Searching for the best lower bound from a fixed number of operators: 6 electrons in 5 orbitals of methylglyoxal with its C1–C2 bond stretched to 2.50 Å

Methylglyoxal (C₃H₄O₂, SMILES CC(=O)C=O, with its heavy atoms numbered from the left), with its C1–C2 bond stretched from 1.49 to 2.50 Å. Bond lengths in Å: C2–O3 1.20. We keep 6 electrons in 5 localized RHF/6-31G* orbitals, and freeze the other 32. Filled in the mean field: 1 = π(C2–O3), 2 = p(O3), 3 = σ(C1–C2). Empty: 4 = σ*(C1–C2), 5 = π*(C2–O3).

Let a_p and b_p remove an up and a down electron from orbital p, and E_pq = a_p†a_q + b_p†b_q. Then H = Σ h_pq E_pq + ½ Σ (pq|rs) (E_pq E_rs − δ_qr E_ps) is defined by these rounded integrals, with h_pq = h_qp and (pq|rs) = (qp|rs) = (rs|pq). Any others are set to zero. That can drop small repulsion integrals, apart from their mean field, which we add to h. With that and the rounding, this H is only a model of the active space. Energies are in millihartree.
h11 = −2887, h22 = −2917, h33 = −2120, h44 = −1793, h55 = −2385, h12 = −1, h13 = 2, h14 = 8, h15 = 242, h23 = −201, h24 = −211, h25 = 2, h34 = 377, h45 = 1
(11|11) = 594, (11|22) = 578, (11|33) = 307, (11|44) = 308, (11|55) = 526, (22|22) = 711, (22|33) = 276, (22|44) = 302, (22|55) = 481, (33|33) = 492, (33|44) = 447, (33|55) = 386, (44|44) = 465, (44|55) = 359, (55|55) = 564
(12|12) = 27, (13|13) = 11, (14|14) = 7, (15|15) = 152, (23|23) = 11, (24|24) = 47, (25|25) = 13, (34|34) = 145, (35|35) = 34, (45|45) = 18
(11|14) = −2, (11|15) = −97, (11|23) = 37, (11|24) = 74, (11|34) = −90, (22|14) = −3, (22|15) = −146, (22|23) = 36, (22|24) = 117, (22|25) = −2, (22|34) = −65, (33|15) = 75, (33|23) = 4, (33|24) = −42, (33|34) = −64, (44|15) = 43, (44|23) = −5, (44|24) = −39, (44|34) = −3, (55|15) = 11, (55|23) = 37, (55|24) = 35, (55|34) = −130
(12|13) = 3, (12|14) = 4, (12|25) = −15, (12|35) = 2, (12|45) = −8, (13|14) = −6, (13|35) = 18, (13|45) = −12, (14|15) = 2, (14|25) = −6, (14|35) = −11, (14|45) = 7, (15|23) = 2, (15|24) = −58, (15|34) = −37, (23|24) = 9, (23|34) = −34, (24|34) = −16, (25|35) = 3, (35|45) = −23

E₀ is the lowest energy of this finite-basis H for 6 electrons with total spin 0. ⟨H⟩ is linear in the moments γ_pq = ⟨E_pq⟩ and Γ(pq|rs) = ⟨E_pq E_rs⟩ − δ_qr γ_ps, the spin-free one- and two-electron reduced density matrices (RDMs). As H is real, we can take the state to be real, with γ_pq = γ_qp and Γ(pq|rs) = Γ(rs|pq) = Γ(qp|sr). Minimizing ⟨H⟩ over all values of the moments that meet a chosen set of necessary conditions is a semidefinite program, and gives a lower bound (the variational 2-RDM method, or bootstrap).

Our operators are the excitations E_pq, the triplet excitations M_pq = √6 b_p†a_q, the singlet pairs S_pq = b_q a_p + b_p a_q, the triplet pairs T_pq = √6 a_q a_p, the hole pairs S† and T†, and c_p = √2 a_p and c†. The square roots only clear fractions. Averaging a state over all directions of its spin leaves γ and Γ unchanged, so we always do so, for trial states too. Then γ and Γ determine the averages of our operators' products, through ⟨a_p†a_q⟩ = γ_pq/2, ⟨a_p†b_r†b_s a_q⟩ = [2Γ(pq|rs) + Γ(ps|rq)]/6 and ⟨a_p†a_r†a_s a_q⟩ = [Γ(pq|rs) − Γ(ps|rq)]/6, and the same with a and b exchanged.

The N-representability conditions that we impose are:
- Sum rules, two for the number of electrons and one for the total spin: Σ γ_pp = 6, Σ_r Γ(pq|rr) = 5γ_pq and Σ_r Γ(pr|rq) = −γ_pq.
- The square O†O has ⟨O†O⟩ ≥ 0 for every real combination O of the operators in a chosen basis, so that their moment matrix ⟨A†B⟩ is positive semidefinite. It has a block for each type of operator, and the constant 1 counts as type E. Complete blocks give the P (S, T), Q (S†, T†) and G (E, M) conditions.

For a cubic operator O, the three-body terms cancel in the anticommutator {O†, O} = O†O + OO†, which we take as its square. So ⟨{O†, O}⟩ ≥ 0 is one more condition on the same moments (Erdahl). Cubic operators in the basis get blocks of their own, with entries ⟨{A†, B}⟩. The blocks Ec and Ma hold the products E_pq c_r (spin 1/2) and M_pq a_r (spin 3/2), and if complete they give the T2 condition. Sc and Ta hold S_pq c_r (spin 1/2) and T_pq a_r (spin 3/2), and give T1. Not all are independent, as S_pq c_r + S_qr c_p + S_rp c_q = 0.

This H is small enough to diagonalize, so we do that first. To make a trial state, we take the main kets of the exact lowest state, and optimize and round their amplitudes. This trial state, which we don't normalize, gives an upper bound. In its kets, pq creates the singlet pair a_p†b_q† + a_q†b_p†, and pp creates a_p†b_p†.
ψ = 500|11 22 33⟩ − 109|11 22 44⟩ − 82|22 33 55⟩ − 32|11 23 44⟩ + 25|15 24 33⟩ − 23|11 33 44⟩ + 21|22 44 55⟩ − 17|13 22 45⟩ + 17|15 22 33⟩ + 15|11 22 34⟩ − 15|11 24 33⟩ − 14|11 22 55⟩ − 10|24 33 55⟩ − 9|15 22 44⟩ + 7|15 33 44⟩ − 7|22 34 55⟩ − 5|11 33 55⟩ + 4|11 23 55⟩ + 4|11 24 55⟩ + 4|15 22 34⟩ + 3|11 44 55⟩ + 3|15 23 44⟩ − 2|12 35 44⟩ + 2|23 44 55⟩
Its energy is U ≈ −9581.919, and its correlation energy, counted from its first ket, is 77. The orbitals hold 1.93, 1.98, 1.89, 0.13 and 0.07 electrons. By the gap we mean U minus the lower bound, and by a gain or loss a rise or fall of the lower bound. We also use E₀ to judge our progress and decide when to stop.

We start with every linear and quadratic operator in the basis. The bound is then −9585.98.

We may add 14 operators, and want the smallest gap. We first choose them greedily. At each step we look for single operators or small groups that would rule out the current minimizer, and shortlist them, mainly by cheap estimates that use ψ. We try each candidate by solving again, and keep the one that raises the bound most per operator. Those that we show or work through are picked afterwards: the winner, and a sample that favours large gains and violations. Choices are made before rounding, and ties or very near ties are broken arbitrarily. Gains, losses and computed bounds follow from the rounded gaps, so a very small gain or loss shows as zero. Moments, matrix entries, weights and other diagnostics are each rounded from unrounded values, so they can disagree in the last digits, or show as zero when small. Numbers are computed in floating point unless they are called proved. Proved bounds are rounded outwards, and the windows between them come from the printed numbers, as do percentages. By the minimizer we mean the optimal moments, taken near their analytic centre if they aren't unique.

The dual solution is a certificate: it writes ⟨H⟩ as the bound plus nonnegative terms, such as weighted squares. A term's slack is its value in ψ, so the slacks add up to the gap and show where the bound, or ψ, falls short. In a tight certificate, an operator's square can therefore have a large weight only if the operator nearly annihilates ψ. A certificate's split into squares isn't unique, so squares that we quote in different places can come from different splits. If a square averages to −v at the minimizer, forcing it up to zero should raise the bound by about kv²/2, where k is its stiffness. A new operator often gains more than that, since it allows other squares too. One extra solve gives the stiffness of every square: 1/k = gᵀ(∇²Φ)⁻¹g, where g is the gradient of that average with respect to the independent moments, and Φ = −μ Σ log det is the interior-point solver's barrier, summed over the blocks and scalar inequalities, at the central path's point with μ = gap/200.

Step 1. The gap is 4.06. We try 22 candidates, and show 9.
Slack in each block or other part of the certificate, leaving out any that rounds to zero: E 1.88, M 0.54, S 0.31, S† 0.51, T† 0.82.
Terms with most slack, taking at most one from each block: the square of E35 − 0.48 E14 + 0.47 E25 + 0.52 + … with weight 36 has 0.6; the square of T15† − 0.14 T34† + 0.13 T24† − 0.04 T25† + … with weight 82 has 0.5.
The off-diagonal moments that lower the minimizer's energy most, relative to ψ, are Γ(34|55) = 0.016 (0.007 in ψ; coefficient −260 in ⟨H⟩, counting every term with this moment), Γ(15|15) = −0.323 (−0.312 in ψ; coefficient 152 in ⟨H⟩), Γ(35|35) = −0.10 (−0.05 in ψ; coefficient 34 in ⟨H⟩) and Γ(34|34) = −0.418 (−0.407 in ψ; coefficient 145 in ⟨H⟩).
add | lowest eigenvector of the enlarged matrix | eigenvalue −v | eigenvector's square in ψ | k | kv²/2 | gain
M13a4, M52a3 | M13a4 − 0.05 M52a3 | −0.019 | 0.010 | 1600 | 0.29 | 0.29
M31a3, M43a5, M51a5 | 0.9 M51a5 − 0.5 M31a3 + 0.2 M43a5 | −0.033 | 0.0071 | 1000 | 0.54 | 0.53
M41a5 | M41a5 | −0.014 | 0.0059 | 2200 | 0.22 | 0.23
S11c4, S13c5, S35c1 | 0.8 S35c1 − 0.5 S13c5 + 0.2 S11c4 | −0.035 | 0.0060 | 990 | 0.61 | 0.51
S12c3, S35c4, S44c1 | S35c4 + 0.1 S44c1 + 0.04 S12c3 | −0.024 | 0.010 | 1900 | 0.55 | 0.44
S13c2, S35c4 | S35c4 − 0.05 S13c2 | −0.017 | 0.0079 | 2600 | 0.38 | 0.26
S13c4, S35c4 | 0.9 S35c4 + 0.3 S13c4 | −0.019 | 0.0067 | 1800 | 0.32 | 0.23
S35c1, S45c1 | 0.9 S35c1 − 0.3 S45c1 | −0.016 | 0.011 | 2900 | 0.37 | 0.24
S35c4, S44c1 | S35c4 + 0.1 S44c1 | −0.019 | 0.013 | 1900 | 0.34 | 0.28
We keep M41a5, which takes two electrons from π(C2–O3) and π*(C2–O3) and puts one into σ*(C1–C2).

Step 2. The gap is 3.83. We try 33 candidates, and show 8.
The minimizer has Γ(33|55) = 0.118 (0.129 in ψ) and γ55 = 0.085 (0.074 in ψ). For A = S35c1,
⟨{A†, A}⟩ = 4 − 2γ11 − 2γ33 − 2γ55 + Γ(11|33) + Γ(11|55) + 2Γ(33|55) + 2Γ(35|53) = −0.0053
So O = A has ⟨{O†, O}⟩ = −0.0053, against 0.016 in ψ.
Adding S35c1 would give the enlarged matrix the lowest eigenvalue −0.0053, whose eigenvector's square has stiffness 1800, which suggests a gain of 0.03. It gains 0.01.
Other candidates:
add | eigenvector | −v | in ψ | k | kv²/2 | gain
E31c1, E35c1, E41c5, E45c1 | 0.6 E41c5 − 0.6 E45c1 + 0.4 E31c1 + 0.4 E35c1 | −0.031 | 0.0094 | 1300 | 0.62 | 0.53
M31a5 | 0.9 M41a5 + 0.3 M31a5 | −0.0019 | 0.0056 | 10000 | 0.02 | 0.03
M43a5, M51a5 | M51a5 + 0.2 M43a5 + … | −0.025 | 0.0049 | 1100 | 0.34 | 0.24
S11c4, S35c1, S45c1 | 0.9 S35c1 − 0.3 S45c1 + 0.1 S11c4 | −0.024 | 0.010 | 1600 | 0.46 | 0.24
S11c5 | S11c5 | −0.0019 | 0.0085 | 720 | <0.01 | 0.00
S35c4 | S35c4 | −0.0078 | 0.016 | 1700 | 0.05 | 0.02
S35c4, S44c1 | S35c4 + 0.1 S44c1 | −0.020 | 0.013 | 1500 | 0.30 | 0.17
We keep E31c1, E35c1, E41c5 and E45c1.

Step 3. The gap is 3.30. We try 52 candidates, and show 8.
The minimizer has Γ(44|55) = 0.045 (0.026 in ψ). For A = M41a5 and B = M11a2,
⟨{A†, A}⟩ = 3γ44 − 2Γ(11|44) + Γ(11|55) − Γ(14|41) − Γ(15|51) − 2Γ(44|55) − Γ(45|54) = 0
⟨{A†, B}⟩ = −Γ(12|54) − 2Γ(14|52) = −0.0075, ⟨{B†, B}⟩ = 3γ11 − 3Γ(11|11) − Γ(11|22) − 2Γ(12|21) = 0.047
So O = A + 0.2B has ⟨{O†, O}⟩ = −0.0011, against 0.0071 in ψ.
Adding M11a2 would give eigenvalue −0.0012 and stiffness 6500, so we expect less than 0.01. It gains 0.01.
Other candidates:
add | eigenvector | −v | in ψ | k | kv²/2 | gain
E31c5, E45c5, E53c1 | 0.8 E35c1 − 0.5 E31c5 + 0.3 E45c5 − 0.2 E45c1 + … | −0.021 | 0.010 | 1500 | 0.33 | 0.34
E53c1 | 0.9 E35c1 − 0.4 E45c1 + 0.2 E41c5 + 0.06 E53c1 + … | −0.0071 | 0.015 | 3200 | 0.08 | 0.10
E54c1 | 0.7 E45c1 − 0.6 E41c5 − 0.3 E31c1 − 0.1 E54c1 + … | −0.0043 | 0.0084 | 8200 | 0.08 | 0.11
M14a5, M51a4 | M41a5 + 0.2 M51a4 + 0.04 M14a5 | −0.015 | 0.0078 | 1800 | 0.20 | 0.23
M21a5 | 0.9 M41a5 − 0.5 M21a5 | −0.0044 | 0.0049 | 1900 | 0.02 | 0.04
M31a5 | M41a5 + 0.3 M31a5 | −0.0017 | 0.0057 | 9800 | 0.01 | 0.03
M51a4 | M41a5 + 0.1 M51a4 | −0.0087 | 0.0064 | 3200 | 0.12 | 0.14
We keep M51a4, which takes two electrons from π(C2–O3) and σ*(C1–C2) and puts one into π*(C2–O3). The new certificate has M51a4 in the square of M41a5 + 0.1 M51a4, with weight 23.

Step 4. The gap is 3.16. We try 50 candidates, and show 11.
(a) The minimizer has Γ(55|55) = 0.070 (0.056 in ψ). For A = M51a5 and B = M43a5,
⟨{A†, A}⟩ = 3γ55 − Γ(11|55) − 2Γ(15|51) − 3Γ(55|55) = 0.000
⟨{A†, B}⟩ = −2Γ(13|45) − Γ(15|43) = −0.085, ⟨{B†, B}⟩ = 3γ44 − 2Γ(33|44) + Γ(33|55) − Γ(34|43) − Γ(35|53) − 2Γ(44|55) − Γ(45|54) = 0.44
So O = A + 0.2B has ⟨{O†, O}⟩ = −0.016, against 0.0024 in ψ.
Adding M43a5 and M51a5 would give eigenvalue −0.016 and stiffness 1200, so we expect 0.15. They gain 0.13, and separately they gain 0.00 and 0.00.
(b) The minimizer has Γ(35|35) = −0.12 (−0.05 in ψ; coefficient 34 in ⟨H⟩) and Γ(13|45) = 0.053 (0.044 in ψ; coefficient −24 in ⟨H⟩). For A = E35c1, B = E31c5, C = E45c5 and D = E53c1,
⟨{A†, A}⟩ = 2γ33 − Γ(11|33) + Γ(11|55) + 2Γ(35|53) = 0.013
⟨{A†, B}⟩ = −γ33 − Γ(13|31) + Γ(15|51) − Γ(35|53) = 0.006, ⟨{B†, B}⟩ = 2γ33 + Γ(11|55) + 2Γ(13|31) − Γ(33|55) = 0.033
⟨{A†, C}⟩ = −Γ(13|45) − Γ(15|43) = −0.031, ⟨{B†, C}⟩ = Γ(13|45) = 0.053, ⟨{C†, C}⟩ = γ44 − Γ(44|55) + Γ(55|55) = 0.16
⟨{A†, D}⟩ = 2Γ(35|35) = −0.24, ⟨{B†, D}⟩ = −Γ(35|35) = 0.12, ⟨{C†, D}⟩ = 0, ⟨{D†, D}⟩ = 2γ55 + Γ(11|33) − Γ(11|55) + 2Γ(35|53) = 3.66
So O = A − 0.6B + 0.4C + 0.1D has ⟨{O†, O}⟩ = −0.033, against 0.021 in ψ.
Adding E31c5, E45c5 and E53c1 would give eigenvalue −0.024 and stiffness 1300, so we expect 0.37. They gain 0.33, and separately they gain 0.05, 0.00 and 0.10.
Gains from other candidates: E25c5 → 0.03; E31c5 → 0.05; E31c5 and E53c1 → 0.21; E35c5 → 0.03; E45c5 and E53c1 → 0.14; E51c3 → 0.02; E54c1 → 0.06; M14a5 → 0.09; M31a5 → 0.09.
We keep E31c5, E45c5 and E53c1. The new certificate has E53c1 in the square of E35c1 − 0.71 E45c1 + 0.53 E41c5 − 0.52 E31c5 + 0.08 E53c1 + …, with weight 13, and its cross terms with E53c1 supply 5.2 of the coefficient 34 of Γ(35|35) in ⟨H⟩.

In tables, O combines the new operators, and perhaps some already in the basis, so that its square has a negative average at the minimizer.

Steps 5 to 9, showing only what we keep:
step | gap | add | O | ⟨{O†, O}⟩ | in ψ | gain
5 | 2.830 | M14a5 | M41a5 + 0.2 M51a4 + 0.04 M14a5 | −0.0050 | 0.0069 | 0.073
6 | 2.757 | E35c5 | E41c5 − E45c1 + 0.4 E31c1 − 0.06 E35c5 | −0.0034 | 0.015 | 0.046
7 | 2.711 | E54c1 | E41c5 − E45c1 + 0.4 E31c1 + 0.1 E54c1 − 0.06 E35c5 | −0.0046 | 0.013 | 0.046
8 | 2.665 | E25c1 | E35c1 + 0.7 E25c1 − 0.3 E45c1 + 0.07 E53c1 | −0.0080 | 0.013 | 0.052
9 | 2.613 | M31a5 | M41a5 + 0.3 M31a5 + 0.15 M51a4 + 0.03 M14a5 | −0.0027 | 0.0046 | 0.050

With 14 operators added, the bound is −9584.482 and the gap is 2.563.

Later choices can make earlier ones redundant, so we next try swaps. We take out each of the added operators in turn, try up to 20 likely others in its place, and list the best of them. For up to seven rounds we make the best swap, unless it gains very little. After the first round, a table may show only the best swap and a random sample of the others.

Swap 1. The gap is 2.563.
Off the diagonal, the energy is lowered most by Γ(22|24) = −0.049 (−0.039 in ψ; coefficient 234 in ⟨H⟩), Γ(11|24) = −0.103 (−0.088 in ψ; coefficient 148 in ⟨H⟩) and Γ(35|35) = −0.10 (−0.05 in ψ; coefficient 34 in ⟨H⟩).
take out | gap without it | put in | gap then
E25c1 | 2.634 | M51a3 | 2.591
E31c1 | 2.823 | E21c1 | 2.771
E31c5 | 2.654 | M51a3 | 2.579
E35c1 | 2.988 | M51a3 | 2.862
E35c5 | 2.622 | M52a5 | 2.552
E41c5 | 2.855 | E21c1 | 2.766
E45c1 | 2.992 | M52a5 | 2.934
E45c5 | 2.616 | M51a3 | 2.551
E53c1 | 2.838 | M51a3 | 2.767
E54c1 | 2.619 | M51a3 | 2.565
M14a5 | 2.626 | M51a3 | 2.576
M31a5 | 2.613 | M52a5 | 2.565
M41a5 | 2.802 | E51c4 | 2.744
M51a4 | 2.725 | M52a5 | 2.660
Without E45c5, the minimizer has Γ(34|55) = 0.013 (0.007 in ψ; coefficient −260 in ⟨H⟩) and Γ(44|55) = 0.036 (0.026 in ψ). For A = M31a5, B = M41a5, C = M51a4 and D = M51a3,
⟨{A†, A}⟩ = 3γ33 − 2Γ(11|33) + Γ(11|55) − Γ(13|31) − Γ(15|51) − 2Γ(33|55) − Γ(35|53) = 0.0208
⟨{A†, B}⟩ = 3γ34 − 2Γ(11|34) − Γ(13|41) − 2Γ(34|55) − Γ(35|54) = −0.0047, ⟨{B†, B}⟩ = 3γ44 − 2Γ(11|44) + Γ(11|55) − Γ(14|41) − Γ(15|51) − 2Γ(44|55) − Γ(45|54) = 0.0069
⟨{A†, C}⟩ = −3Γ(35|45) = −0.017, ⟨{B†, C}⟩ = −3Γ(45|45) = −0.039, ⟨{C†, C}⟩ = 3γ55 + Γ(11|44) − 2Γ(11|55) − Γ(14|41) − Γ(15|51) − 2Γ(44|55) − Γ(45|54) = 0.47
⟨{A†, D}⟩ = −3Γ(35|35) = 0.301, ⟨{B†, D}⟩ = −3Γ(35|45) = −0.017, ⟨{C†, D}⟩ = Γ(11|34) − Γ(13|41) − 2Γ(34|55) − Γ(35|54) = 0.09, ⟨{D†, D}⟩ = 3γ55 + Γ(11|33) − 2Γ(11|55) − Γ(13|31) − Γ(15|51) − 2Γ(33|55) − Γ(35|53) = 5.46
So O = A + B + 0.1C − 0.05D has ⟨{O†, O}⟩ = −0.0039, against 0.0065 in ψ.
We swap E45c5 for M51a3.

Swap 2. The gap is 2.551.
Terms with most slack: the square of E15 + 0.63 E33 + 0.55 E44 − 1.56 + … with weight 219 has 0.41; the square of E35c1 − 0.88 E45c1 + 0.52 E41c5 + 0.45 E25c1 + … with weight 14 has 0.27; the square of S55 + 0.75 S44 − 0.46 S34 + 0.41 S15 + … with weight 15 has 0.23.
take out | gap without it | put in | gap then
E31c5 | 2.593 | M52a5 | 2.537
E41c5 | 2.967 | E45c5 | 2.825
E45c1 | 3.17 | E45c5 | 2.943
E53c1 | 2.788 | M21a5 | 2.725
M14a5 | 2.611 | E52c1 | 2.563
M51a4 | 2.735 | M21a5 | 2.663
Without E31c5, the minimizer has Γ(44|55) = 0.038 (0.026 in ψ) and Γ(11|44) = 0.238 (0.232 in ψ). For A = M41a5, B = M52a5, C = M51a4 and D = M14a5,
⟨{A†, A}⟩ = 3γ44 − 2Γ(11|44) + Γ(11|55) − Γ(14|41) − Γ(15|51) − 2Γ(44|55) − Γ(45|54) = 0.0054
⟨{A†, B}⟩ = −2Γ(12|54) − Γ(14|52) = −0.0130, ⟨{B†, B}⟩ = 3γ55 − Γ(22|55) − 2Γ(25|52) − 3Γ(55|55) = 0.040
⟨{A†, C}⟩ = −3Γ(45|45) = −0.032, ⟨{B†, C}⟩ = Γ(12|45) − Γ(15|42) = 0.054, ⟨{C†, C}⟩ = 3γ55 + Γ(11|44) − 2Γ(11|55) − Γ(14|41) − Γ(15|51) − 2Γ(44|55) − Γ(45|54) = 0.47
⟨{A†, D}⟩ = −3Γ(14|14) = 0.014, ⟨{B†, D}⟩ = −Γ(14|25) − 2Γ(15|24) = −0.295, ⟨{C†, D}⟩ = 3Γ(15|15) = −0.94, ⟨{D†, D}⟩ = 3γ11 − 2Γ(11|44) − 2Γ(11|55) − Γ(14|41) − Γ(15|51) + Γ(44|55) − Γ(45|54) = 5.41
So O = A + 0.4B + 0.1C + 0.04D has ⟨{O†, O}⟩ = −0.0032, against 0.0073 in ψ.
We swap E31c5 for M52a5.

Swap 3. The gap is 2.537.
take out | gap without it | put in | gap then
E25c1 | 2.727 | E45c5 | 2.682
E31c1 | 2.862 | E21c1 | 2.766
E35c1 | 2.859 | M32a3 | 2.806
E35c5 | 2.582 | E31c5 | 2.542
E41c5 | 2.991 | E21c1 | 2.899
E45c1 | 3.13 | E45c5 | 3.00
E53c1 | 2.773 | M21a5 | 2.725
E54c1 | 2.600 | E31c5 | 2.560
M14a5 | 2.635 | M21a5 | 2.592
M31a5 | 2.710 | E31c5 | 2.630
M41a5 | 2.964 | E31c5 | 2.843
M51a3 | 2.607 | E31c5 | 2.554
M51a4 | 2.742 | E31c5 | 2.685
M52a5 | 2.593 | E52c1 | 2.538
These swaps would gain very little, if anything, so we stop.

A greedy search favours the blocks that it has already opened. So for each block that lacks more than 5 operators at the start, we also try filling it first, and using the others only once it stops gaining. In both stages we undo any last steps that gain little per operator. These are the operators picked, with the gap after each:
Block Ec first: E13c2, E53c4 and E54c2 → 3.87; E52c4 → 3.55; E35c4 → 3.19; E13c3 and E54c3 → 2.976; E14c4 → 2.878; E12c3 and E13c4 → 2.822; E54c4 → 2.670; E34c5 → 2.521; E55c5 → 2.387; E53c2 → 2.240.
Block Ma first: M41a5 → 3.83; M43a5 and M51a5 → 3.59; M12a3, M34a5, M52a4 and M53a4 → 2.847; M31a3 → 2.667; M21a3 → 2.474; M33a5 → 2.367; M24a5 → 2.267; M11a5, M23a5 and M31a4 → 2.045.
Block Sc first: S11c4, S13c5 and S35c1 → 3.55; S15c4 → 3.45; S12c3, S33c1, S45c3 and S55c1 → 3.07; S11c5 and S34c1 → 2.755; S44c1 → 2.604; S23c1, S33c5 and S34c5 → 2.212.
Block Ta first: we find no operator or small group in it that is worth adding.
We also try a beam search, with a tighter shortlist. It extends each basis by only its most promising candidates, and keeps the best four such bases of each size, counting those with equal gaps as one. It picks these, with the gap after each: M31a3, M43a5 and M51a5 → 3.53; M12a3, M34a5, M52a4 and M53a4 → 2.669; M21a3 → 2.478; M33a5 → 2.370; M24a5 → 2.270; M11a5, M23a5, M31a4 and M32a5 → 1.962.

We can also work downwards, by completing blocks and then repeatedly dropping the new operators that the certificate needs least, until few enough are left:
blocks completed | new operators | gap with them all | left after pruning | gap
Ec | 125 | 0.138 | E15c1, E22c1, E22c5, E25c2, E33c1, E33c5, E35c3, E41c3, E42c1, E43c1, E44c5, E45c4, E51c1, E55c5 | 3.55
Ma | 50 | 0.783 | M12a3, M13a5, M21a5, M31a5, M32a4, M33a4, M34a5, M41a5, M42a3, M44a5, M51a2, M51a3, M53a4, M54a5 | 2.236
Sc | 50 | 0.947 | S11c2, S11c3, S14c5, S22c3, S24c3, S25c1, S33c2, S33c4, S35c1, S44c2, S44c3, S45c1, S55c2, S55c3 | 2.056

The best choice that we kept is M11a5, M12a3, M21a3, M23a5, M24a5, M31a3, M31a4, M32a5, M33a5, M34a5, M43a5, M51a5, M52a4 and M53a4, with a gap of 1.962 against the greedy 2.563. It has 0 operators in common with the greedy choice.

Completing every cubic block would leave a gap of 0.123.

The sum-of-squares certificate for the conditions that we chose, rounded to rational numbers and verified in exact arithmetic, proves E₀ ≥ −9583.881. These are some of its main squares:
weight | operator | slack
232 | E15 + 0.59 E33 + 0.51 E44 − 1.34 + … | 0.44
156 | E34 + 0.36 E44 − 0.26 E55 + 0.24 E33 + … | 0.29
41 | S33† − 0.25 S24† + 0.22 S44† + 0.15 S23† + … | 0.05
51 | M53a4 + 0.32 M12a3 − 0.31 M52a4 − 0.21 M31a3 + … | 0.21
46 | M51a5 − 0.24 M11a5 − 0.22 M31a3 + 0.16 M43a5 + … | 0.04
15 | M11a5 − 0.35 M33a5 + 0.21 M31a4 + 0.19 M23a5 + … | 0.04
The sum E33 + E44 counts the electrons in σ(C1–C2) and σ*(C1–C2) together, and that number fluctuates much less than its parts: its variance is 0.031 in ψ, against 0.22 for E44 alone.
To see why S33† and S44† go together, note that S33†|11 22 44⟩ = S44†|11 22 33⟩. These kets have amplitudes −109 and 500 in ψ, so they cancel in S33† + 0.22 S44†. Its square averages to 0.0044 in ψ, against 0.18 for S33† alone.
Since M53a4 takes an electron from the nearly empty σ*(C1–C2), and its adjoint takes an electron from the nearly empty π*(C2–O3), both nearly annihilate ψ, and its square averages to only 0.058 there.

With the trial state, we have proved −9583.881 ≤ E₀ ≤ −9581.918, a window of 1.963, or 2.5% of ψ's correlation energy. Our earlier diagonalization gave E₀ ≈ −9581.991, so the lower bound is off by 1.890 and the upper by 0.073.